Weighted clusters for the spin-1/2 XXZ model on a 1/9-depleted body-centred cubic lattice, J = (0.8, −0.6, 1), Δ = 3

Spins 1/2 sit on an infinite body-centred cubic lattice with 1/9 of its sites removed. Its 3D cell has eight sites (A1 to A4, B1 to B4), and B4(1,0,0) is B4 shifted by (1,0,0) cells. Each cell's 28 bonds form three symmetry classes:
class 1, J₁ = 0.8: B1–B4, B1–B4(1,0,0), B2–B3, B2–B3(−1,0,0) (making chains)
class 2, J₂ = −0.6: A1–A2, A1–A2(1,0,0), A1–A4, A1–A4(1,0,0), A2–A3, A2–A3(−1,0,0), A3–A4, A3–A4(1,0,0) (making one-dimensional strands)
class 3, J₃ = 1: A1–B1, A1–B1(1,0,0), A1–B2, A1–B2(1,0,0), A2–B1(0,0,1), A2–B1(−1,0,1), A2–B3, A2–B3(−1,0,0), A3–B3(0,1,0), A3–B3(1,1,0), A3–B4(0,0,1), A3–B4(1,0,1), A4–B2(0,1,0), A4–B2(1,1,0), A4–B4, A4–B4(1,0,0) (making one-dimensional strands)
H = Σ J (SˣᵢSˣⱼ + SʸᵢSʸⱼ + Δ SᶻᵢSᶻⱼ) counts each bond once, with Δ = 3 and ħ = 1. Bound the ground-state energy per site, e.

Bounds are rounded outwards (lower ones down, upper ones up). Unless stated otherwise, gaps and percentages come from the printed numbers.

Let t₁, t₂, t₃ be the means of ⟨SˣSˣ + SʸSʸ⟩ over each class and z₁, z₂, z₃ those of ⟨SᶻSᶻ⟩ over each class. Then e = 0.4 t₁ − 0.6 t₂ + 2t₃ + 1.2 z₁ − 1.8 z₂ + 6z₃. One bond splits by its total Sᶻ, with levels −1, −0.2, 0.6 in class 1; 0.15, 0.75, −0.45 in class 2; −1.25, −0.25, 0.75 in class 3. Term by term, e ≥ −(1/2) × 1 − 0.45 − 2 × 1.25 = −3.4500.

Any state bounds e from above. These repeat a unit along the given cell vectors, perhaps with commuting or disjoint gates on top, so that interval arithmetic can evaluate them on the infinite lattice.
optimized unit | repeated by | e ≤
16 unentangled spins | (2,0,0) (1,0,−1) (0,1,0) | −1.65 + 10⁻⁶
16 spins with 56 commuting gates exp(−iθSᶻSᶻ), one a bond, in local axes | (2,0,0) (1,0,−1) (0,1,0) | −1.6981
one 16-site cluster | (2,0,0) (1,0,−1) (0,1,0) | −1.6866
one 16-site cluster joined by four 4-site gates | (2,0,0) (1,0,−1) (0,1,0) | −1.6973

For Anderson's cluster bound, spread one cell's total couplings, 3.2 for t₁, −4.8 for t₂, 16 for t₃, 9.6 for z₁, −14.4 for z₂ and 48 for z₃, over the matching terms in a cluster, to make an operator W. Averaged over its symmetry copies, ⟨W⟩ = 8e in the ground state, so e ≥ λ/8 for its lowest eigenvalue λ. The weights can be tuned, and other terms added with weights that cancel over equivalent places, since neither changes that average. These are six of 50 clusters tried with tuned weights, each the best trade-off of bound and simplicity in its size range, except V, picked as a weaker contrast:
I, a square with two of its 18 neighbours: A1, A4, B4, B1, A1(−1,0,0), B1(−1,0,0)
II, a square with four of its 15 neighbours: A1, B2, B3, B2(1,0,0), A2, A2(1,0,0), B1, B1(1,0,0)
III, a square with six of its 18 neighbours: A1, A2, B3, A2(1,0,0), B2, B2(1,0,0), A1(1,0,0), A1(−1,0,0), B1, B1(1,0,0)
IV, a square with seven of its 18 neighbours: A1, A2, B3, A2(1,0,0), B1(0,0,1), B2, B2(1,0,0), A1(1,0,0), A1(−1,0,0), B1, B1(1,0,0)
V, a class-2 square with eight of its 20 neighbours: A1, A2, A3, A4, B1, B2, B3, B1(0,0,1), B3(0,1,0), B4(1,0,0), B4(0,0,1), B2(1,1,0)
VI, a square with ten of its 18 neighbours: A1, A2, B3, A2(1,0,0), A3, B1(0,0,1), B2, B2(1,0,0), A1(1,0,0), A1(−1,0,0), B3(1,0,0), B3(−1,0,0), B1, B1(1,0,0)

The table has certified lower bounds on e, with the number of free weights in brackets. The gap is from a row's best bound to the best trial state's energy, relative to that energy's magnitude, 1.6981.
cluster | sites | bonds by class | equal weights | tuned weights | added pair terms | added four-site terms | gap | seconds
I | 6 | 2+2+4 | −2.0531 | −1.8817 (10) | −1.8399 (14) | −1.8371 (32) | 8.2% | 0.2
II | 8 | 2+2+6 | −1.8248 | −1.7441 (4) | −1.7157 (8) | −1.7152 (21) | 1.0% | 0.9
III | 10 | 2+4+10 | −1.8295 | −1.7339 (10) | −1.7109 (20) | not run | 0.75% | 1
IV | 11 | 2+4+12 | −1.8907 | −1.7260 (12) | −1.7105 (30) | not run | 0.73% | 3
V | 12 | 4+4+8 | −1.8731 | none free | none free | not run | 10% | 0.4
VI | 14 | 4+6+14 | −1.8157 | −1.7172 (18) | −1.7103 (56) | not run | 0.72% | 55
On VI, tuned weights close 84% of the gap from −1.8157 and added pair terms 5.9%. The 11 sites of IV beat the 12 of V by 0.1626.

Number the sites of IV from 1 to 11. Each row's terms share its weight evenly.
for | terms | equal weight | mean in a ground state of that W | tuned weight
t₁ | 3–6, 3–7 | 3.2 | −0.248 | 3.2
t₂ | 1–2, 1–4 | −2.4 | 0.002 | −3.32
t₂ | 2–9, 4–8 | −2.4 | 0.003 | −1.48
t₃ | 1–6, 1–7 | 8/3 | −0.060 | 5.35
t₃ | 1–10, 1–11 | 8/3 | −0.065 | 6.72
t₃ | 2–3, 3–4 | 8/3 | −0.014 | 0.53
t₃ | 2–5, 4–5 | 8/3 | −0.163 | 1.68
t₃ | 6–9, 7–8 | 8/3 | −0.081 | 0.69
t₃ | 8–11, 9–10 | 8/3 | −0.130 | 1.03
z₁ | 3–6, 3–7 | 9.6 | −0.209 | 9.6
z₂ | 1–2, 1–4 | −7.2 | 0.227 | −14.04
z₂ | 2–9, 4–8 | −7.2 | 0.223 | −0.36
z₃ | 1–6, 1–7 | 8 | −0.205 | 23.88
z₃ | 1–10, 1–11 | 8 | −0.235 | 12.69
z₃ | 2–3, 3–4 | 8 | 0.160 | 10.94
z₃ | 2–5, 4–5 | 8 | −0.234 | 0.18
z₃ | 6–9, 7–8 | 8 | −0.205 | 1.46
z₃ | 8–11, 9–10 | 8 | −0.244 | −1.15
Equal weights let z₃ be −0.244 on 8–11 but 0.160 on the equivalent 2–3. Tuning gives these two terms the weights −0.58 and 5.5, and both means become −0.238 in a mixture of the tuned W's lowest states. For total Sᶻ = 1/2, 3/2, 5/2, 7/2, 9/2, W's lowest levels are −13.8081, −13.6968, −13.4657, −11.9650, −2.0982, and no other sector goes below the least of them. With these rounded weights, interval Cholesky factorization proves W ≥ −13.8082, so e ≥ −1.7261. The table's −1.7260 comes from a separate certificate, with the weights tuned to seven decimals.

That optimum still tells apart operators that the lattice makes equivalent. Added terms equalize the sets (a) and (b) in turn, each the best of up to four tried, using two of the 18 further free weights.
set | added terms | mean just before its turn | weight
(a) | Sᶻ₁Sᶻ₃ | −0.225 | 12.66
(a) | Sᶻ₂Sᶻ₆, Sᶻ₄Sᶻ₇ | −0.236 | −12.66
(b) | SˣSˣ + SʸSʸ on 2–7, 4–6 | −0.018 | −0.22
(b) | SˣSˣ + SʸSʸ on 3–8, 3–9 | 0.029 | 0.22
The 18 earlier weights are now 3.2, −4.86, 0.06, 6.09, 8.19, 0.26, 0, 0.46, 1, 9.6, −14.41, 0.01, 31.65, 17.44, −1.07, 0.04, −0.58, 0.52. With this rounding, W ≥ −13.6886, so e ≥ −1.7111, a gain of 0.015. With unrounded weights, the two steps bring 95% and 5% of the gain. The table's −1.7105 comes from a separate certificate, with all 30 free weights tuned to seven decimals.

The best lower bound is the table's entry for VI with added pair terms, whose certificate isn't printed. So −1.7103 ≤ e ≤ −1.6981, which is 0.0481 to 0.0603 below the unentangled state's −1.65. Diagonalizing 16 sites with periods (2,0,0) (1,0,−1) (0,1,0) gives an uncertified −1.7028.
uncertified mean | optimum of cluster VI | best trial state | difference × coefficient in e
t₁ | 0.0002 | 0.0000 | −0.0001
t₂ | 0.0019 | 0.0000 | 0.0011
t₃ | −0.0606 | −0.0473 | 0.0266
z₁ | 0.2422 | 0.2409 | −0.0016
z₂ | 0.2353 | 0.2409 | −0.0101
z₃ | −0.2425 | −0.2432 | −0.0042
The last column adds up to 0.0117, which differs from cluster VI's gap of 0.0122 owing to rounding.

Retuning cluster IV, without added terms, at other values of Δ gives these bounds, beside some of its uncertified means:
Δ | e ≥ | z₁ | z₂ | z₃
0 | −0.6655 | 0.01 | −0.02 | −0.06
1 | −0.8718 | −0.06 | 0.04 | −0.12
2 | −1.2264 | 0.09 | 0.14 | −0.20
4 | −2.2560 | 0.24 | 0.24 | −0.24
5 | −2.7945 | 0.24 | 0.24 | −0.25
7 | −3.8816 | 0.25 | 0.25 | −0.25
Used as a trial state at another Δ, the original ground state has energy e + (0.4 z₁ − 0.6 z₂ + 2z₃)(Δ − 3), which can't be below that row's bound. Since e ≤ −1.6981, Δ = 7 gives 0.4 z₁ − 0.6 z₂ + 2z₃ ≥ (−3.8816 + 1.6981)/4 ≥ −0.546 and Δ = 2 gives 0.4 z₁ − 0.6 z₂ + 2z₃ ≤ (−1.2264 + 1.6981)/(−1) ≤ −0.471.